An exciton in a spherical nanocrystal

An electron (1) and a hole (2) have the mass ratio m₂/m₁ = 7. In excitonic units, without image forces, H = −0.4375∇₁² − 0.0625∇₂² − 1/r₁₂, in the continuum ball r < 1.5, with ψ = 0 at its wall. Enclose E, the lowest L = 0 level.

Bounds are rounded outwards (lower ones, floors and orbital energies down, and upper ones and Ritz values up). Gaps and differences come from the printed numbers.

With T₁ and T₂ the kinetic terms, 0.6T₁ + 0.03T₂ − 1/r₁₂ is hydrogen-like with 1/μ = 0.52875, so it's at least −μ/2 ≥ −0.946. The rest, with 0.4T₁ and 0.97T₂, has independent particles. Their orbitals, bounded by local energies and named as in hydrogen, put floors under the first levels. The last column is an estimate from above, from the largest basis below.
level | orbitals | their energies | floor | Ritz value
1 | 1s 1s | 0.767, 0.265 | 0.086 | 0.785
2 | 1s 2s | 0.767, 1.063 | 0.884 | 1.716
3 | 2p 2p | 1.570, 0.544 | 1.168 | 3.013
4 | 1s 3s | 0.767, 2.393 | 2.214 | 3.215
5 | 2p 3p | 1.570, 1.608 | 2.232 | 4.291
Given a floor ρ under level 2, Temple's inequality is E ≥ ⟨H⟩ − variance/(ρ − ⟨H⟩) for ⟨H⟩ < ρ. Lehmann's method optimizes it, and can use any later floor that exceeds the previous level's Ritz value, as at level 2.

Let x₁, x₂ and x₁₂ be the distances in units of the radius. Trial functions are (1 − x₁)(1 − x₂) times a polynomial Q in them.
Q = 1 has, in the unit ball, ⟨−½∇₁²⟩ = 5, ⟨−½∇₂²⟩ = 5 and ⟨1/x₁₂⟩ = 25/14. In H these count 7/18, 1/18 and −2/3 times. So ⟨H⟩ ≈ 1.9444 + 0.2778 − 1.1905, and E ≤ 1.032. That is above the floor 0.884, so Temple's bound is void.
Q = 3 + x₁ − x₂ − 2x₁₂ has ⟨−½∇₁²⟩ = 7249/1355, ⟨−½∇₂²⟩ = 8591/1355 and ⟨1/x₁₂⟩ = 9682/4065. So ⟨H⟩ ≈ 2.0805 + 0.3522 − 1.5879, and E ≤ 0.845. With variance 0.6683, Temple subtracts 0.6683/0.0392: E ≥ −16.3, which is weaker than level 1's floor.
Q = −9 − 9x₁ + 13x₁₂ + 2x₁² + 5x₁x₂ + 6x₂² + 3x₁x₁₂ − 7x₂x₁₂ − 4x₁₂² has ⟨−½∇₁²⟩ ≈ 5.39363, ⟨−½∇₂²⟩ = 237133/36521 and ⟨1/x₁₂⟩ ≈ 2.49831. So ⟨H⟩ ≈ 2.0975 + 0.3607 − 1.6655, and E ≤ 0.793. With variance 0.1373, Temple subtracts 0.1373/0.0913: E ≥ −0.72, which is weaker than level 1's floor.

All Q up to a given degree, with gaps relative to ⟨1/r₁₂⟩ ≈ 1.66:
degree | functions | level whose floor is used | Lehmann lower | Ritz upper | relative gap | seconds, given the integrals
0 | 1 | – | no bound | 1.032 | – | 0.003
1 | 4 | 2 | −13 | 0.838 | 8.3 | 0.007
2 | 10 | 2 | −0.3 | 0.7913 | 0.66 | 0.008
3 | 20 | 2 | 0.65 | 0.78475 | 0.081 | 0.008
4 | 35 | 2 | 0.767 | 0.78415 | 0.010 | 0.01
5 | 56 | 2 | 0.7812 | 0.784091 | 0.0017 | 0.01
7 | 120 | 2 | 0.78381 | 0.784085 | 1.7e-4 | 0.02
9 | 220 | 2 | 0.784041 | 0.784085 | 2.7e-5 | 0.04
The first of these printed bounds to beat the floor 0.086 is at degree 3.

At degree 5, keeping only some powers of x₁₂, with the best Ritz value standing for E:
powers | functions | Lehmann | Ritz | E − Lehmann | Ritz − E
0 only | 21 | no bound | 0.922 | – | 0.14
0, 2, 4 | 34 | −12 | 0.816 | 13 | 0.032
0, 1 | 36 | −1.9 | 0.798 | 2.7 | 0.014

The best function's kinetic energies are 2.092 and 0.3575 (uncertified). First-order theory gives π²/4.5 − 1.78607/1.5 ≈ 1.003, which misses a correlation energy of 0.22. As the radius varies:
radius | lower | upper
0.9 | 3.90477 | 3.90478
1.2 | 1.72768 | 1.72770
1.5 | 0.78404 | 0.78409
1.8 | 0.30477 | 0.30502